Ground-state bootstrap of a pair of quartic oscillators

On the whole of ℝ², with ħ = 1, H = 0.5p_x² + 0.25p_y² + V and
  V = (x² + y²) + 0.25(x⁴ + y⁴) − 0.5xy.
Bound the ground energy E₀ on both sides.

Bounds, including derived ones, are rounded outwards (lower ones down, upper ones up). Widths, growth factors and percentages come from the printed numbers, and keep two significant digits.

Expanded, V = 0.25x⁴ + 0.25y⁴ + x² − 0.5xy + y². The ground state is invariant under (x, y) → (−x, −y). The partial derivatives of V are
  V_x = x³ + 2x − 0.5y
  V_y = y³ − 0.5x + 2y
Stationarity, ⟨[H, O]⟩ = 0, gives
  O = xp_x: ⟨p_x²⟩ = ⟨x⁴⟩ + 2⟨x²⟩ − 0.5⟨xy⟩
  O = yp_y: ⟨p_y²⟩ = 2⟨y⁴⟩ − ⟨xy⟩ + 4⟨y²⟩
  O = 0.5xp_y − yp_x: −⟨x³y⟩ + 0.5⟨xy³⟩ − 0.25⟨x²⟩ − ⟨xy⟩ + 0.5⟨y²⟩ = 0
So E₀ = ⟨ε⟩, with ε = 0.75x⁴ + 0.75y⁴ + 2x² − xy + 2y².

Every state has ⟨O†O⟩ ≥ 0, and the ground state also has ⟨O†[H, O]⟩ ≥ 0, as O cannot lower its energy. For O = ∂_x + W, with a polynomial W, these are ⟨P⟩ ≥ 0 and ⟨N⟩ ≥ 0, where
  P = xV_x + W² − W_x, N = ½V_xx − 2WV_x + 0.5W_x² + 0.25W_y², and likewise in the other variables, with their own ⟨p²⟩ from above as the first term of P.

From below:
  O = ∂_x + 1.5x − 0.2y: P₁ = x⁴ + 4.25x² − 1.1xy + 0.04y² − 1.5
  O = ∂_y − 0.2x + 2.1y: P₂ = 2y⁴ + 0.04x² − 1.84xy + 8.41y² − 2.1
  ε − 0.5P₁ − 0.25P₂ = 0.25x⁴ + 0.25y⁴ − 0.135x² + 0.01xy − 0.1225y² + 1.275
This equals 1.236 + vᵀGv, where the positive pivots of G's Gaussian elimination show that it is a sum of squares:
  v = (y², xy, x², 1), G = [0.25, 0, −0.01, −0.06125; 0, 0.02, 0, 0.005; −0.01, 0, 0.25, −0.0675; −0.06125, 0.005, −0.0675, 0.039], pivots ≈ 0.25, 0.020, 0.25, 0.0031
Hence E₀ ≥ 1.236.

From above:
  O = ∂_x + 1.77x − 0.072y: N₃ = −3.54x⁴ + 0.144x³y − 5.58x² + 2.058xy − 0.072y² + 2.567746
  O = ∂_y − 0.072x + 2.37y: N₄ = 0.144xy³ − 4.74y⁴ − 0.072x² + 2.658xy − 7.98y² + 2.406817
  −ε − 0.32N₃ − 0.24N₄ = 0.3828x⁴ − 0.04608x³y − 0.03456xy³ + 0.3876y⁴ − 0.19712x² − 0.29648xy − 0.06176y² − 1.3993148
This equals −1.52 + vᵀGv:
  v = (y², xy, x², 1), G = [0.3876, −0.01728, −0.2, −0.03088; −0.01728, 0.4, −0.02304, −0.14824; −0.2, −0.02304, 0.3828, −0.09856; −0.03088, −0.14824, −0.09856, 0.1206852], pivots ≈ 0.39, 0.40, 0.28, 0.0044
Hence E₀ ≤ 1.52.

Give weight 1 to x and y and weight 2 to each momentum. Both conditions, for all O up to a total weight, and stationarity, for products of two such O, form a semidefinite program in the moments. Its least and greatest ⟨H⟩ bound E₀, and its duals are checked exactly. The width between the bounds is relative to the zero-point energy, E₀ − min V ≈ 1.32.

constraints | free moments | lower | upper | width | seconds
⟨V⟩ with position moments only | 8 | −0.0001 | none | — | 0.02
weight 2, without ⟨O†[H, O]⟩ ≥ 0 | 7 | 1.243 | none | — | 0.02
weight 2 (8 operators) | 7 | 1.243 | 1.42 | 0.13 | 0.03
weight 3 (16 operators) | 15 | 1.31638 | 1.3196 | 0.0024 | 0.06
weight 4 (30 operators) | 24 | 1.31653400 | 1.316547 | 9.8×10⁻⁶ | 0.2
weight 5 (50 operators) | 39 | 1.31653426 | 1.31653428 | 1.5×10⁻⁸ | 0.6

Trial states give E₀ ≤ 1.3223 (Hartree product) and E₀ ≤ 1.31653427 (44 oscillator states a variable). The bootstrap's upper bound passes the first at weight 3.

With constraints left out at weight 3, each bound's distance from the opposite end of the best interval, [1.31653426, 1.31653427], grows by the factor in brackets:

restriction | lower | upper
momenta appear in no product | 1.31571 (×5.3) | 1.408 (×30)
no O above weight 2 mixes variables | 1.31634 (×1.3) | 1.3199 (×1.1)
⟨O†[H, O]⟩ ≥ 0 only to weight 2, stationarity kept | 1.243 (×480) | 1.42 (×34)
⟨O†O⟩ only to weight 2 | 1.243 (×480) | 1.42 (×34)
no O of weight 3 acts on y | 1.290 (×170) | 1.353 (×12)

The same constraints bound other means. The further columns are uncertified.

mean of | certified at weight 3 | a loose optimum at weight 2, without ⟨O†[H, O]⟩ ≥ 0 | Hartree product state
x² | [0.2971, 0.2996] | 0.33 | 0.30
y² | [0.2198, 0.2211] | 0.24 | 0.22
xy | [0.0225, 0.0237] | 0.031 | 0 within 10⁻⁴
x⁴ | [0.2567, 0.2651] | 0.11 | 0.25
p_x² | [0.8443, 0.8482] | 0.76 | 0.85

The variance of x is at least 0.297, so the dipole sum rule makes its polarizability at least 4 × 0.297² ≥ 0.352. A Gaussian with variances 0.29 and 0.22 gives E₀ ≤ 1.32451, above the best upper bound by 0.60% of the zero-point energy. The harmonic approximation min V + ½Σω, with min V ≈ 0 and ω ≈ 0.94, 1.45, gives 1.195, which is provably too low.